A quantum dot of 19 unit cubes in three layers

Layer 1:
· A B ·
C D E ·
F G H ·
· · · ·

Layer 2:
· · I ·
· J K ·
L M N O
P Q · ·

Layer 3:
· · · ·
· · R ·
S · · ·
· · · ·

Layers are stacked along z, with x to the right and y up the page. Bound the lowest eigenvalue λ of the continuum −∇² in the union of A to S, with ψ = 0 on its surface. Is the seven-point finite-difference eigenvalue a bound here?

Bounds are rounded outwards (lower ones down, upper ones up). Gaps come from the printed bounds.

Enlarging the dot lowers λ, so the enclosing 4×4×3 box gives λ ≥ π²(1/16 + 1/16 + 1/9) ≥ 2.330. The ball of the same volume 19, with a radius just under 1.6554, lies lower too (Faber–Krahn), so λ ≥ π²/1.6554² ≥ 3.601. Along a wall-to-wall chord of length ℓ, the kinetic energy is at least π²/ℓ² per unit probability. Summed over the axis-parallel chords through a point, 1/ℓ² is 1/9 + 1/9 + 1/9 = 1/3 in E; 1/16 + 1/9 + 1/4 = 61/144 in L, M and N; 1/9 + 1/9 + 1/4 = 17/36 in D, F, G, H and K; 1/9 + 1/4 + 1/4 = 11/18 in B and J; 1/9 + 1/4 + 1 = 49/36 in A, C, I and Q; 1/4 + 1/4 + 1 = 3/2 in P; and no less in O, R and S. So λ ≥ π²/3 ≥ 3.289.

A plane section, which costs at least its own lowest level (certified separately), can replace two of the chords. Each cube then pays for its section and for the chord normal to it.

normal | sections and their lower bounds | a cheapest cube | λ ≥
x | BEHIKNR 3.26; ADGJMQ 4.49; CFLPS 7.68; O 19.73 | N: 3.26 + π²/16 | 3.87
y | FGHLMNOS 3.41; CDEJKR 4.48; ABI 9.58; PQ 12.33 | G: 3.41 + π²/9 | 4.50
z | ABCDEFGH 2.72; IJKLMNOPQ 3.54; R, S 19.73 | E: 2.72 + π²/9 | 3.81

The inscribed 2×2×2 box DEGHJKMN gives λ ≤ 3π²/4 ≤ 7.403. A better trial state mixes the normalized ground states of four boxes, each extended by zero: u₁ on DEGHJKMN (2×2×2, level 7.403), u₂ on ABDEGH (2×3×1, level 13.44), u₃ on BEHIKN (1×3×2, level 13.44) and u₄ on FGHLMN (3×1×2, level 13.44). Where they overlap, (∫uᵢuⱼ, ∫∇uᵢ·∇uⱼ) is (0.486, 2.94) for u₁u₂, u₁u₃ and u₁u₄; (0.360, 2.18) for u₂u₃; (0.174, 0.812) for u₂u₄; (0.128, 0.598) for u₃u₄. These are rounded to the safe side, and ψ = 10u₁ + u₂ + u₃ + u₄ has ∫ψ² ≥ 133.484 and ∫|∇ψ|² ≤ 964.2, so λ ≤ 7.224.

Hersch's method gives each shared face its own number p, and adds p∫ψ² over that face to the energy on one side and −p∫ψ² on the other, which changes nothing in total. Each cube then separates into intervals with these Robin coefficients at their ends (∞ at walls), and λ is at least the lowest cube's level. The table gives each interval's two coefficients and its ground state, with rounded constants and coordinates measured within the cube, and adds up the exact levels, each rounded down.

cube | x ends: ground state | y | z | level ≥
A | (∞, −0.6): sin(1.05x) | (−2.3, ∞): sinh(2.25(1−y)) | (∞, ∞): sin(πz) | 1.10 − 5.06 + 9.86 = 5.90
B | (0.6, ∞): sin(1.88(1−x)) | (−1.4, ∞): sinh(1.14(1−y)) | (∞, 0.6): sin(1.88z) | 3.53 − 1.31 + 3.53 = 5.75
C | (∞, −2.1): sinh(2.03x) | (−0.9, ∞): sin(0.542(1−y)) | (∞, ∞): sin(πz) | −4.12 + 0.29 + 9.86 = 6.03
D | (2.1, 0.2): sin(1.21x + 0.52) | (−0.1, 2.3): sin(1.05(1−y) + 0.43) | (∞, 0.4): sin(1.79z) | 1.46 + 1.09 + 3.20 = 5.75
E | (−0.2, ∞): sin(1.43(1−x)) | (0.1, 1.4): cos(1.03y − 0.097) | (∞, 0.1): sin(1.63z) | 2.05 + 1.06 + 2.66 = 5.77
F | (∞, −1.2): sinh(0.790x) | (∞, 0.9): sin(1.99y) | (∞, 0): sin(πz/2) | −0.63 + 3.97 + 2.46 = 5.80
G | (1.2, 0.3): cos(1.10x − 0.83) | (∞, 0.1): sin(1.63y) | (∞, −0.2): sin(1.43z) | 1.20 + 2.66 + 2.05 = 5.91
H | (−0.3, ∞): sin(1.35(1−x)) | (∞, −0.1): sin(1.50y) | (∞, −0.3): sin(1.35z) | 1.82 + 2.26 + 1.82 = 5.90
I | (∞, ∞): sin(πx) | (−2.3, ∞): sinh(2.25(1−y)) | (−0.6, ∞): sin(1.05(1−z)) | 9.86 − 5.06 + 1.10 = 5.90
J | (∞, −0.2): sin(1.43x) | (−0.1, ∞): sin(1.50(1−y)) | (−0.4, ∞): sin(1.26(1−z)) | 2.05 + 2.26 + 1.59 = 5.90
K | (0.2, ∞): sin(1.69(1−x)) | (0.2, 2.3): sin(1.24(1−y) + 0.49) | (−0.1, 3.7): sin(1.18(1−z) + 0.31) | 2.85 + 1.53 + 1.38 = 5.76
L | (∞, −1.4): sinh(1.14x) | (2.3, ∞): sin(2.35(1−y)) | (0, 3.7): cos(1.25z) | −1.31 + 5.50 + 1.55 = 5.74
M | (1.4, 0.4): cos(1.19x − 0.87) | (2.7, 0.1): sin(1.23y + 0.43) | (0.2, ∞): sin(1.69(1−z)) | 1.41 + 1.50 + 2.85 = 5.76
N | (−0.4, 3.7): sin(0.916(1−x) + 0.24) | (∞, −0.2): sin(1.43y) | (0.3, ∞): sin(1.74(1−z)) | 0.83 + 2.05 + 3.03 = 5.91
O | (−3.7, ∞): sinh(3.70(1−x)) | (∞, ∞): sin(πy) | (∞, ∞): sin(πz) | −13.66 + 9.86 + 9.86 = 6.06
P | (∞, −0.6): sin(1.05x) | (∞, −2.3): sinh(2.25y) | (∞, ∞): sin(πz) | 1.10 − 5.06 + 9.86 = 5.90
Q | (0.6, ∞): sin(1.88(1−x)) | (∞, −2.7): sinh(2.67y) | (∞, ∞): sin(πz) | 3.53 − 7.16 + 9.86 = 6.23
R | (∞, ∞): sin(πx) | (∞, ∞): sin(πy) | (−3.7, ∞): sinh(3.70(1−z)) | 9.86 + 9.86 − 13.66 = 6.06
S | (∞, ∞): sin(πx) | (∞, ∞): sin(πy) | (−3.7, ∞): sinh(3.70(1−z)) | 9.86 + 9.86 − 13.66 = 6.06

Hence λ ≥ 5.74, set by L, which beats the planes' 4.50. Subdividing tightens this. Each row below uses the optimal p on its grid for the lower bound, and Rayleigh–Ritz with piecewise triquadratic functions for the upper one. Graded parts grow as 1:3:5 from both ends.

parts per side | numbers p | functions | lower | upper | gap/upper | time
1 | 28 | 59 | 5.84 | 6.55 | 11% | 10 ms
2 equal | 340 | 799 | 6.04 | 6.42 | 5.9% | 60 ms
4 equal | 3184 | 7967 | 6.20 | 6.38 | 2.8% | 1.0 s
4 graded | 3184 | 7967 | 6.24 | 6.37 | 2.0% | 1.0 s
6 graded | 11268 | 28799 | 6.296 | 6.357 | 0.96% | 11 s

On a box, the seven-point Laplacian always underestimates λ. On this region it gives, in floating point:

spacing | inner points | eigenvalue | verdict
1/2 | 59 | 6.524 | too high
1/3 | 287 | 6.527 | too high
1/4 | 799 | 6.497 | too high
1/6 | 3131 | 6.453 | too high
1/8 | 7967 | 6.427 | too high

So it is not a lower bound here.